A spin glass with unequal bonds on the diamond lattice, repeating every 16 sites

The infinite diamond lattice has sites (0,0,0), (1,1,1), repeated with periods (2,2,0), (2,0,2) and (0,2,2), with metric R² = x² + y² + z². Spins σ = ±1 have H = −Σ J σσ′, with bonds on the pairs at R² = 3. The couplings have periods (4,4,0), (4,0,4) and (0,4,4). A cell's sites are a (0,0,0), b (2,2,0), c (1,1,1), d (3,3,1), e (2,0,2), f (0,2,2), g (4,2,2), h (2,4,2), i (3,1,3), j (1,3,3), k (5,3,3), l (3,5,3), m (2,2,4), n (4,4,4), o (3,3,5), p (5,5,5). Two letters name a bond, which may cross into the next cell. Unless listed, J = 1.

Sample 1: J = −1 on bc, ce, cf, gp, hp, jm; J = −2 on eo, im, np; J = 2 on ei, ek, fl, no; J = −3 on bk, bl, fo; J = 3 on gi, mo.
Sample 2: J = −1 on ce, dh, gp, kn; J = −2 on bc, cf, gi, hp; J = 2 on im; J = −3 on ad, bl, fj; J = 3 on aj, bk, eo, gk, jm.
Sample 3: J = −1 on ac, eo, fj, fl, gk, ln, mp, no; J = −2 on ad, bc, dh, gi; J = 2 on bd; J = −3 on ce, im; J = 3 on bk, bl, cf, ei, hp, jm, mo, np.
Sample 4: J = −1 on dg, eo; J = −2 on gi, im; J = 2 on ad, no; J = −3 on aj; J = 3 on ai, bc, gk, ln, np.

Bound each sample's ground-state energy per cell, E₀, over all configurations of the infinite lattice.

Per cell, E = −S + 2W, where S is the sum of the strengths |J|, and W is that sum over the broken (positive) terms. A loop with a negative product of J is frustrated: it must break a bond. If such loops are weighted so that those through each term add to at most its strength, their total weight is at most W. Those tried here repeat no letter, and loops must close in the infinite lattice.

Sample 1 has S = 49. Its shortest candidates have 6 terms (acekgd, aceomj, acflhd, acfomi, adbkei, adblfj, bdgpnl, bdhpnk, eigpno, fjhpno, gimonk, hjmonl), and the best weights give W ≥ 4. Breaking ac, bd, no in every cell would pay for these, but gives bcfjhpnk no break. Allowing up to 8 terms (36 candidates) gives 5.
The certificate puts weight 1 on acfomi, adblfj, eigpno, gimonk, bceomjhl. So E₀ ≥ −49 + 2·5 = −39.
Setting σ = +1 only on b, c, m, o, p breaks ac, bc, bd, no, so W = 5 and E₀ = −39. The shortest loops proved 80% of W. A ground state can break terms with spare strength only at zero density, and here these are bk, bl, dg, dh, ei, ek, fl, fo, gi, hp, ln, mp, np.

Sample 2 has S = 53. Its shortest candidates have 6 terms (aceomj, acflhd, acfomi, adbkei, adblfj, adhpmi, aieofj, aigphj, bceigd, bceonl, bcfonk, bdhpnk, bkeofl, bkgphl, ceimjf, ceknlf, eimpnk, ekgpmo, fjmpnl, flhpmo), and the best weights give W ≥ 5. Breaking ai, ce, fl, gp, kn in every cell would pay for these, but gives adgkeomj no break. Allowing up to 8 terms (40 candidates) gives 6.
The certificate puts weight 1 on adhpmi, adblfj, bkgphl, bcfonk, ceimjf, adgkeomj. So E₀ ≥ −53 + 2·6 = −41.
Setting σ = −1 only on b, d, e, f, g, k, o breaks ei, fl, hp, mo, no, so W = 6 and E₀ = −41. The shortest loops proved 83% of W. Strength is spare on ac, aj, bc, bk, bl, eo, fj, gi, gk, hj, jm, ln, np.

Sample 3 has S = 57. Its shortest candidates have 6 terms (aceomj, adbkei, adblfj, aigphj, bceigd, bceonl, bcfjhd, bdgpnl, bdhpnk, bkgphl, ceimjf, ceknlf, dgimjh, dgknlh, eigpno, ekgpmo), and the best weights give W ≥ 6. Breaking eo, fj in every cell and bd, dg, ek, gk, gp, hj, kn in 1/2 of the cells would pay for these, but gives acblhpgi only 1/2 of a break. Allowing up to 8 terms (40 candidates) gives 7.
The certificate puts weight 1 on aceomj, adbkei, bdhpnk, bkgphl, ceimjf, dgimjh, ceimpnlf. So E₀ ≥ −57 + 2·7 = −43.
Setting σ = −1 only on c, d, f, g, j, m, o breaks aj, bd, fj, gp, hj, ln, so W = 7 and E₀ = −43. The shortest loops proved 86% of W. Strength is spare on ad, bc, bl, cf, fo, gi, hp, mo, no, np.

Sample 4 has S = 48. Its shortest candidates have 6 terms (acbkgi, acblhj, acekgd, acfomi, adblfj, adhpmi, bceonl, bdgpnl, bkeofl, ceimjf, dgimjh, dgknlh, eimpnk, ekgpmo), and the best weights give W ≥ 9/2. Breaking ac in every cell and bl, ce, dg, dh, ek, fj, mp in 1/2 of the cells would pay for these, but gives adhlfomi only 1/2 of a break. Allowing up to 8 terms (42 candidates) gives 5.
The certificate puts weight 1/2 on acfomi, acbkgi, adhpmi, adblfj, ceimjf, dgknlh, adbknpmi, adgkeomj, bceigpnl, ekgphlfo. So E₀ ≥ −48 + 2·5 = −38.
Setting σ = +1 only on a, d, i breaks ac, bd, dh, ei, eo, so W = 5 and E₀ = −38. The shortest loops proved 90% of W. Strength is spare on ai, aj, bc, gi, gk, hj, ln, no, np.

All this took 0.4 s.